Bounds from closed walks for the attractive Hubbard model on the edge-centred cubic lattice at n = 1

Spin-½ electrons move on an infinite three-dimensional lattice with sites A, B, C and D in each cell. Each cell's bonds, with the far end's cell offset in brackets, are A–B, A–C, A–D, B–A(1,0,0), C–A(0,1,0), D–A(0,0,1). Coordination numbers are 6 for A, and 2 for B, C and D.

  H = −Σ_bonds t T_ij + Σ_sites U d_i,

with T_ij = Σ_σ (c†_iσ c_jσ + h.c.), n_i = n_i↑ + n_i↓ and d_i = n_i↑ n_i↓. Here t = 1 and U = −8. There is n = 1 electron per site, and e is the ground-state energy per site. What do closed walks prove about e and ⟨d⟩?

Bounds are rounded outwards (lower ones down, upper ones up), and a tiny safety margin can shift even round values. Gaps come from the printed bounds, as does the percentage after “at least”, which is rounded down.

The Langer–Mattis bound. The lattice is bipartite, with A on one side and B, C and D on the other, so averaging over particle–hole conjugation makes every ⟨n_iσ⟩ = ½. Then b_iσ = (2n_i,−σ − 1)c_iσ has {b, b†} = 1 and ⟨{c, b†}⟩ = 0, so c and b obey Pauli's principle as two orbitals would. Since d = (c†b + b†c)/4 + n_σ/2, H is quadratic in them apart from U/4 per site, and a level ε of the hopping matrix gives the block [[ε, −1], [−1, 0]] for each spin. Filling the negative levels gives
  e ≥ −2 − avg √(ε² + 4),
where avg is the mean over that matrix's spectrum. The Fermi sea in a staggered potential ±Δ, averaged over its sign, has ⟨d_i⟩ = ¼ + m_i², m_i being its staggered shift of ⟨n_i↑⟩. With |U|m² ≥ 2Δm − Δ²/|U|,
  e ≤ −2 + Δ²/8 − avg √(ε² + Δ²).

At wave vector k the levels solve ε⁴ − (6 + 2 cos k₁ + 2 cos k₂ + 2 cos k₃)ε² = 0. Let w count the walks of j steps to each site. Then Σw², averaged over the start, is M_2j = avg ε^2j.
  From A, by j:
    1: 1 on B(−1,0,0), C(0,−1,0), D(0,0,−1), B, C, D. Σw² = 6.
    2: 6 on A; 1 on A(−1,0,0), A(0,−1,0), A(0,0,−1), A(0,0,1), A(0,1,0), A(1,0,0). Σw² = 42.
    3: 7 on 6 sites; 1 on 30 sites. Σw² = 324.
    4: 42 on A; 12 on 6 sites; 2 on 12 sites; 1 on 6 sites. Σw² = 2682.
    5: 54 on 6 sites; 14 on 24 sites; 13 on 6 sites; 2 on 48 sites; 1 on 30 sites. Σw² = 23436.
    6: 324 on A; 123 on 6 sites; 36 on 12 sites; 18 on 6 sites; 6 on 8 sites; 3 on 24 sites; 1 on 6 sites. Σw² = 213756.
  From B (and likewise C and D), by j:
    1: 1 on A, A(1,0,0). Σw² = 2.
    2: 2 on B; 1 on B(−1,0,0), C(0,−1,0), D(0,0,−1), C, D, C(1,−1,0), D(1,0,−1), B(1,0,0), C(1,0,0), D(1,0,0). Σw² = 14.
    3: 7 on A, A(1,0,0); 1 on A(−1,0,0), A(0,−1,0), A(0,0,−1), A(0,0,1), A(0,1,0), A(1,−1,0), A(1,0,−1), A(1,0,1), A(1,1,0), A(2,0,0). Σw² = 108.
    4: 14 on B; 8 on 10 sites; 2 on 4 sites; 1 on 42 sites. Σw² = 894.
    5: 54 on A, A(1,0,0); 14 on 8 sites; 13 on A(−1,0,0), A(2,0,0); 2 on 16 sites; 1 on 10 sites. Σw² = 7812.
    6: 108 on B; 68 on 8 sites; 67 on B(−1,0,0), B(1,0,0); 28 on 4 sites; 16 on 24 sites; 15 on 16 sites; 14 on B(−2,0,0), B(2,0,0); 4 on 4 sites; 2 on 60 sites; 1 on 42 sites. Σw² = 71252.
So M_2 = (6 + 3 × 2)/4 = 3, M_4 = (42 + 3 × 14)/4 = 21, M_6 = (324 + 3 × 108)/4 = 162, M_8 = (2682 + 3 × 894)/4 = 1341, M_10 = 11718 and M_12 = 106878.

In x = ε², the square root has negative even derivatives and positive odd ones. So Gauss's quadrature overestimates its mean, and Radau's, with an extra node at x = 0, underestimates it.
  One Gauss node, at M_2: e ≥ −2 − √(3 + 4) ≥ −4.6458.
  One Radau node, at M_4/M_2 = 7 with weight M_2²/M_4 = 3/7, and Δ = 3.7: −2 + 1.71125 − (4/7) × 3.7 − (3/7)√(7 + 13.69) gives e ≤ −4.3524.
More nodes are zeros of the orthogonal polynomials P_(j+1) = εP_j − a_j P_(j−1), with a_j = 3, 4, 1.25, 5.55, 252/185, 35570/6993. Each sum is of weight × square root, and its bound is certified from unrounded values.
  Gauss, to M_6: 4x² − 33x + 15 = 0 at 0.48280 and 7.76720; 0.65444 × 2.11726 + 0.34556 × 3.43034 ≈ 2.57101, so e ≥ −4.5711.
  Radau, to M_8, Δ = 3.7: 5x² − 69x + 213 = 0 at 4.66170 and 9.13830; 0.52113 × 3.70000 + 0.30739 × 4.28389 + 0.17148 × 4.77790 ≈ 4.06432, so e ≤ −4.3530.
  Gauss, to M_10: 37x³ − 561x² + 1992x − 189 = 0 at 0.09754, 5.44250 and 9.62212; 0.55343 × 2.02424 + 0.32321 × 3.07287 + 0.12336 × 3.69082 ≈ 2.56876, so e ≥ −4.5688.
  Radau, to M_12, Δ = 3.7: 189x³ − 3827x² + 23442x − 41919 = 0 at 3.17914, 6.78064 and 10.28890; 0.50912 × 3.70000 + 0.15768 × 4.10721 + 0.26495 × 4.52445 + 0.06825 × 4.89683 ≈ 4.06433, so e ≤ −4.3530.
Walks of 16, 24 or 32 steps give −4.5687 ≤ e ≤ −4.3530, in 0.1 s. By Radau's rule the lower formula is at most −4.5686.

Anderson's bound instead spreads one cell of H − μN over equivalent terms of an operator h on the sites B011 C101 D110 A111 B111 C111, numbered from 1, and takes its lowest level over all particle numbers. Sites are named by position, so B100 is site B of cell (1,0,0). The best weights, at μ = −4, round to
  h = −6(T_14 + T_24 + T_34 + T_45 + T_46)/5 − 8 d_4 − 24(d_1 + d_2 + d_3 + d_5 + d_6)/5 + 4 n_4 + 12(n_1 + n_2 + n_3 + n_5 + n_6)/5.
With 0, 1, 2, … electrons the lowest levels are about 0.00, 0.40, −2.400, −0.63, −2.400, −0.79, −2.400, −0.79, −2.400, −0.63, −2.400, 0.40, 0.00. The proved minimum gives e ≥ [−2.4001 − 4 × 4]/4 ≥ −4.6001.
Below, U varies, and the best bounds' gap is relative to U/2 minus the upper bound.
U | Langer–Mattis | cluster | upper bound | gap
−2 | −1.9717 | −2.0983 | −1.8540 | 14%
−4 | −2.8001 | −2.8925 | −2.6067 | 32%
−8 | −4.5687 | −4.6001 | −4.3530 | 61%
−16 | −8.3416 | −8.3306 | −8.1845 | 79%
−32 | −16.1827 | −16.1682 | −16.0933 | 80%
The cluster is better at U = −16 and −32. At large |U| the two formulas tend to U/2 − 6/|U| and U/2 − 3/|U|.

At U = −8, a BCS state (on-site pair amplitudes up to 0.47) improves the upper bound to −4.3572, so at least 1% of the gap between the two 32-step bounds lies on the upper side. Thus −4.5687 ≤ e ≤ −4.3572. The lower bound comes from walks of 32 steps, by a separate certificate that is not shown. Since e is concave in U with slope ⟨d⟩, the chord to U = −2 gives ⟨d⟩ ≥ (−1.9717 + 4.3572)/6 ≥ 0.397, and that to U = −32 gives ⟨d⟩ ≤ (−4.3572 + 16.1682)/24 ≤ 0.493. Uncertified, the lower formula's slope is 0.456, and the best trial state has 0.459.